Temple's inequality for the Bose–Hubbard model on an open chain of three sites

The bonds ⟨ij⟩ are 1–2, 2–3. N bosons have H = −Σ t(bᵢ†bⱼ + bⱼ†bᵢ) + Σ U nᵢ(nᵢ − 1)/2. Enclose the lowest eigenvalue E₀ for
  (a) N = 4; t = 2; U = 1 on site 2 and 20 elsewhere
  (b) N = 4; t = 3; U = 20

Bounds on energies and overlaps are rounded outwards (lower ones down, upper ones up). Percentages come from the rounded numbers as printed.

(a) Use the symmetric wavefunction ψ of the N positions, labelled by the sites' occupations. A hop from a site with n bosons then carries a factor n. No off-diagonal element is positive, so by Perron–Frobenius some ground state is nonnegative and has every symmetry. Up to the site permutation (1 3), the amplitudes (with their weights) are ψ₁ on 400 (2), ψ₂ on 310 (8), ψ₃ on 301 (8), ψ₄ on 220 (12), ψ₅ on 211 (24), ψ₆ on 202 (6), ψ₇ on 130 (8), ψ₈ on 121 (12), ψ₉ on 040 (1). The weight w counts the configurations that share an amplitude, times N!/Π nᵢ!. H is symmetric for the squared norm Σ wψ², and ⟨H⟩ = Σ wψ(Hψ)/Σ wψ². On the amplitudes, H acts as
  (Hψ)₁ = 120ψ₁ − 8ψ₂
  (Hψ)₂ = −2ψ₁ + 60ψ₂ − 2ψ₃ − 6ψ₄
  (Hψ)₃ = −2ψ₂ + 60ψ₃ − 6ψ₅
  (Hψ)₄ = −4ψ₂ + 21ψ₄ − 4ψ₅ − 4ψ₇
  (Hψ)₅ = −2ψ₃ − 2ψ₄ + 20ψ₅ − 2ψ₆ − 4ψ₈
  (Hψ)₆ = −8ψ₅ + 40ψ₆
  (Hψ)₇ = −6ψ₄ + 3ψ₇ − 6ψ₈ − 2ψ₉
  (Hψ)₈ = −8ψ₅ − 4ψ₇ + ψ₈
  (Hψ)₉ = −16ψ₇ + 6ψ₉

Delete row and column 7. What is left maps (1, 1, 1, 1, 1, 1, 3, 1) to (112, 50, 52, 13, 2, 32, −5, 6), so none of its levels is below the smallest entry-by-entry ratio of the second vector to the first (Barta). By interlacing, the second level of these equations is at least β = −5/3. Then ⟨(H − E₀)(H − β)⟩ ≥ 0 gives E₀ ≥ ⟨H⟩ − σ²/(β − ⟨H⟩), for a state of variance σ² with ⟨H⟩ < β (Temple), while E₀ ≤ ⟨H⟩.

ψ = (0, 0, 0, 0, 0, 0, 3, 2, 4) has Hψ = (0, 0, 0, −12, −8, 0, −11, −10, −24), and
  ⟨ψ|ψ⟩ = 72 + 48 + 16 = 136
  ⟨ψ|Hψ⟩ = −264 − 240 − 96 = −600
  ⟨Hψ|Hψ⟩ = 1728 + 1536 + 968 + 1200 + 576 = 6008
So ⟨H⟩ = −600/136 = −75/17 ≤ −4.4117 and σ² = 6008/136 − (600/136)² ≈ 24.7128. In terms of the three sums, Temple's bound is (β⟨ψ|Hψ⟩ − ⟨Hψ|Hψ⟩)/(β⟨ψ|ψ⟩ − ⟨ψ|Hψ⟩), so E₀ ≥ [−(5/3)·(−600) − 6008]/[−(5/3)·136 + 600] = −939/70 ≥ −13.4143.

ψ = (0, 0, 0, 1, 1, 0, 6, 5, 8) has Hψ = (0, −6, −6, −7, −2, −8, −34, −27, −48), and
  ⟨ψ|ψ⟩ = 12 + 24 + 288 + 300 + 64 = 688
  ⟨ψ|Hψ⟩ = −84 − 48 − 1632 − 1620 − 384 = −3768
  ⟨Hψ|Hψ⟩ = 288 + 288 + 588 + 96 + 384 + 9248 + 8748 + 2304 = 21944
So ⟨H⟩ = −3768/688 = −471/86 ≤ −5.4767 and σ² = 21944/688 − (3768/688)² ≈ 1.9006. Then E₀ ≥ [−(5/3)·(−3768) − 21944]/[−(5/3)·688 + 3768] = −5874/983 ≥ −5.9756. This state's squared overlap with the ground state is at least (β − ⟨H⟩)/(β − E₀) (Eckart), and so by the lower bound at least 0.884.

Hence −5.9756 ≤ E₀ ≤ −5.4767, a gap of 7.7% of the trial energy's depth below the best unsymmetrized configuration (at 1). Numerically (uncertified) E₀ ≈ −5.5257, so the lower bound has 90% of the slack.

(b) Now
  (Hψ)₁ = 120ψ₁ − 12ψ₂
  (Hψ)₂ = −3ψ₁ + 60ψ₂ − 3ψ₃ − 9ψ₄
  (Hψ)₃ = −3ψ₂ + 60ψ₃ − 9ψ₅
  (Hψ)₄ = −6ψ₂ + 40ψ₄ − 6ψ₅ − 6ψ₇
  (Hψ)₅ = −3ψ₃ − 3ψ₄ + 20ψ₅ − 3ψ₆ − 6ψ₈
  (Hψ)₆ = −12ψ₅ + 40ψ₆
  (Hψ)₇ = −9ψ₄ + 60ψ₇ − 9ψ₈ − 3ψ₉
  (Hψ)₈ = −12ψ₅ − 6ψ₇ + 20ψ₈
  (Hψ)₉ = −24ψ₇ + 120ψ₉

Delete row and column 5. What is left maps (1, 1, 1, 1, 1, 1, 3, 1) to (108, 45, 57, 28, 40, 21, 54, 96), so β = 18.

ψ = (0, 0, 1, 1, 3, 1, 1, 4, 0) has Hψ = (0, −12, 33, 16, 27, 4, 15, 38, −24), and
  ⟨ψ|ψ⟩ = 8 + 12 + 216 + 6 + 8 + 192 = 442
  ⟨ψ|Hψ⟩ = 264 + 192 + 1944 + 24 + 120 + 1824 = 4368
  ⟨Hψ|Hψ⟩ = 1152 + 8712 + 3072 + 17496 + 96 + 1800 + 17328 + 576 = 50232
So ⟨H⟩ = 4368/442 = 168/17 ≤ 9.8824 and σ² = 50232/442 − (4368/442)² ≈ 15.9862. Then E₀ ≥ [18·4368 − 50232]/[18·442 − 4368] = 182/23 ≥ 7.9130.

ψ = (0, 1, 2, 3, 11, 4, 3, 14, 1) has Hψ = (−12, 27, 18, 30, 109, 28, 24, 130, 48), and
  ⟨ψ|ψ⟩ = 8 + 32 + 108 + 2904 + 96 + 72 + 2352 + 1 = 5573
  ⟨ψ|Hψ⟩ = 216 + 288 + 1080 + 28776 + 672 + 576 + 21840 + 48 = 53496
  ⟨Hψ|Hψ⟩ = 288 + 5832 + 2592 + 10800 + 285144 + 4704 + 4608 + 202800 + 2304 = 519072
So ⟨H⟩ = 53496/5573 ≤ 9.5992 and σ² = 519072/5573 − (53496/5573)² ≈ 0.9970. Then E₀ ≥ [18·53496 − 519072]/[18·5573 − 53496] ≥ 9.4804. This state's squared overlap with the ground state is at least 0.986.

Hence 9.4804 ≤ E₀ ≤ 9.5992, a gap of 1.1% of the trial energy's depth below the best unsymmetrized configuration (at 20). Numerically E₀ ≈ 9.5786, so the lower bound has 83% of the slack.